Ground-state bootstrap of two coupled Kerr oscillators with one-photon driving

Bosonic modes a and b have, with no cut-off on the number of quanta,
  H = a†²a² − a†a + 2b†²b² − 2(b† + b) + 0.5(a†b + b†a) − 0.5(a†b† + ab).
Bound its lowest eigenvalue E₀ on both sides.

Bounds, including derived ones, are rounded outwards (lower ones down, upper ones up). Widths, growth factors and percentages come from the printed numbers.

Means are taken in a ground state, averaged over complex conjugation, so they are real. The equations of motion are
  [a, H] = 2a†a² − a − 0.5b† + 0.5b
  [b, H] = 4b†b² − 0.5a† + 0.5a − 2
Stationarity, ⟨[O, H]⟩ = 0, gives
  O = a: 2⟨a†a²⟩ − ⟨a⟩ = 0
  O = b: 4⟨b†b²⟩ − 2 = 0
  O = a²: 4⟨a†a³⟩ + ⟨ab⟩ − ⟨b†a⟩ = 0
  O = a†b: −2⟨a†b†a²⟩ + 4⟨b†²ab⟩ − 0.5⟨a²⟩ + 0.5⟨a†a⟩ + ⟨b†a⟩ + 0.5⟨b²⟩ − 0.5⟨b†b⟩ − 2⟨a⟩ = 0
  O = ab: 2⟨a†a²b⟩ + 4⟨b†ab²⟩ + 0.5⟨a²⟩ − 0.5⟨a†a⟩ − ⟨ab⟩ + 0.5⟨b²⟩ − 0.5⟨b†b⟩ − 2⟨a⟩ − 0.5 = 0
No operator lowers the ground energy, so ⟨O†[H, O]⟩ ≥ 0:
  O = a: −2⟨a†²a²⟩ + ⟨a†a⟩ + 0.5⟨ab⟩ − 0.5⟨b†a⟩ ≥ 0
  O = a†: 2⟨a†²a²⟩ + 3⟨a†a⟩ − 0.5⟨ab⟩ + 0.5⟨b†a⟩ − 1 ≥ 0
  O = b: −4⟨b†²b²⟩ + 0.5⟨ab⟩ − 0.5⟨b†a⟩ + 2⟨b⟩ ≥ 0
  O = b†: 4⟨b†²b²⟩ − 0.5⟨ab⟩ + 0.5⟨b†a⟩ + 8⟨b†b⟩ − 2⟨b⟩ ≥ 0
  O = a†a: 0.5⟨ab⟩ − 0.5⟨b†a⟩ ≥ 0
  O = a†b: 2⟨a†²b†a²b⟩ − 4⟨a†b†²ab²⟩ + 0.5⟨a†a²b⟩ − 0.5⟨a†b†a²⟩ + 3⟨a†b†ab⟩ − 0.5⟨b†ab²⟩ + 0.5⟨b†²ab⟩ − 4⟨b†²b²⟩ + 2⟨a†ab⟩ + ⟨ab⟩ − 0.5⟨b†a⟩ − ⟨b†b⟩ + 2⟨b⟩ ≥ 0

For a short certificate, H equals −4.55 + v†Gv, where the positive pivots of G's Gaussian elimination show that it is a sum of squares:
  v = (b², b†b, a†a, b, a, b†, a†, 1), G = [0.88, 0, 0, −0.786, 0, 0, 0, 0.44; 0, 1.12, 0, 1.194, 0.332, −0.408, −0.332, −1.65; 0, 0, 1, 0, 0, 0, 0, −1.22; −0.786, 1.194, 0, 2.017, 0.4, −0.44, −0.34, −2.19; 0, 0.332, 0, 0.4, 0.28, −0.16, 0, −0.496; 0, −0.408, 0, −0.44, −0.16, 0.163, 0.1, 0.598; 0, −0.332, 0, −0.34, 0, 0.1, 0.16, 0.496; 0.44, −1.65, −1.22, −2.19, −0.496, 0.598, 0.496, 4.227], pivots ≈ 0.88, 1.1, 1.0, 0.042, 0.13, 0.0052, 0.0035, 0.041
So E₀ ≥ −4.55. With squares only, the optimum has ⟨(a†a − 1)(a†a − 2)⟩ = −0.039, which no whole number of quanta allows. Imposing the sign of such products, near the mean numbers that diagonalization gives for the Kerr modes and their total, closes 15% of its distance from the best upper bound found below.

By themselves, squares O†O with O above degree 2 add nothing, since their leading terms can't cancel. They count in the rows that impose both ⟨O†O⟩ ≥ 0 and ⟨O†[H, O]⟩ ≥ 0, which do not use the products. The table has the least and greatest ⟨H⟩ that the constraints allow, for all O up to a degree, from exactly checked semidefinite duals. The width between them is relative to 1.19, the best upper bound's gain over the best coherent state, whose energy is about −2.862.

constraints | free moments | lower | upper | width | seconds
squares only | 37 | −4.0697 | none | — | 0.05
squares and such products | 37 | −4.0669 | none | — | 0.08
both, degree 2 | 51 | −4.069 | −2.805 | 1.1 | 0.1
both, degree 3 | 120 | −4.0534 | −3.788 | 0.22 | 2
both, degree 4 | 228 | −4.05060705 | −4.05060704 | 8.4×10⁻⁹ | 24

A trial state with 30 oscillator states a mode gives E₀ ≤ −4.05060704. With constraints left out at degree 3, each bound's distance from the opposite end of the best interval, [−4.05060705, −4.05060704], grows by the factor in brackets:

restriction | lower | upper
O above degree 2 only annihilates | −4.0606 (×3.6) | −3.053 (×3.8)
O above degree 2 has at most one creation operator | −4.0568 (×2.2) | −3.202 (×3.2)
no O above degree 2 mixes modes | −4.0589 (×3.0) | −3.618 (×1.6)
⟨O†[H, O]⟩ ≥ 0 only to degree 2, stationarity kept | −4.0552 (×1.6) | −3.277 (×2.9)
⟨O†O⟩ only to degree 2 | −4.0594 (×3.1) | −3.741 (×1.2)

With ⟨H⟩ at most the trial state's energy, the constraints bound other means, beside uncertified values.

mean of | certified at degree 3 | an optimum with squares only
a†a | [1.028, 1.093] | 1.12
b†b | [0.8841, 0.8857] | 0.89
a†²a² | [0.094, 0.171] | 0.21
a† + a | [−0.026, 0.049] | 0.0100
a†² + a² | [−0.354, −0.318] | −0.45
a†b + b†a | [−0.512, −0.452] | −0.53
a†b† + ab | [0.623, 0.692] | 0.71
a†b†ab | [0.916, 0.977] | 1.01

The best coherent state, rounded to a = −0.8i and b = 0.8 + 0.3i, gives E₀ ≤ −2.844. On the Fock states |1, 0⟩, |1, 1⟩, |1, 2⟩, |2, 0⟩, |2, 2⟩,
  H = [−1, −2, 0, 0, 0; −2, −1, −2√2, 0.5√2, −1; 0, −2√2, 3, 0, 0; 0, 0.5√2, 0, 0, 0; 0, −1, 0, 0, 4],
and the vector (0.7, 1, 0.41, −0.18, 0.13) gives E₀ ≤ −3.83. The ratio ⟨a†²a²⟩/⟨a†a⟩² is in [0.078, 0.162], so the number distribution is narrower than Poisson's.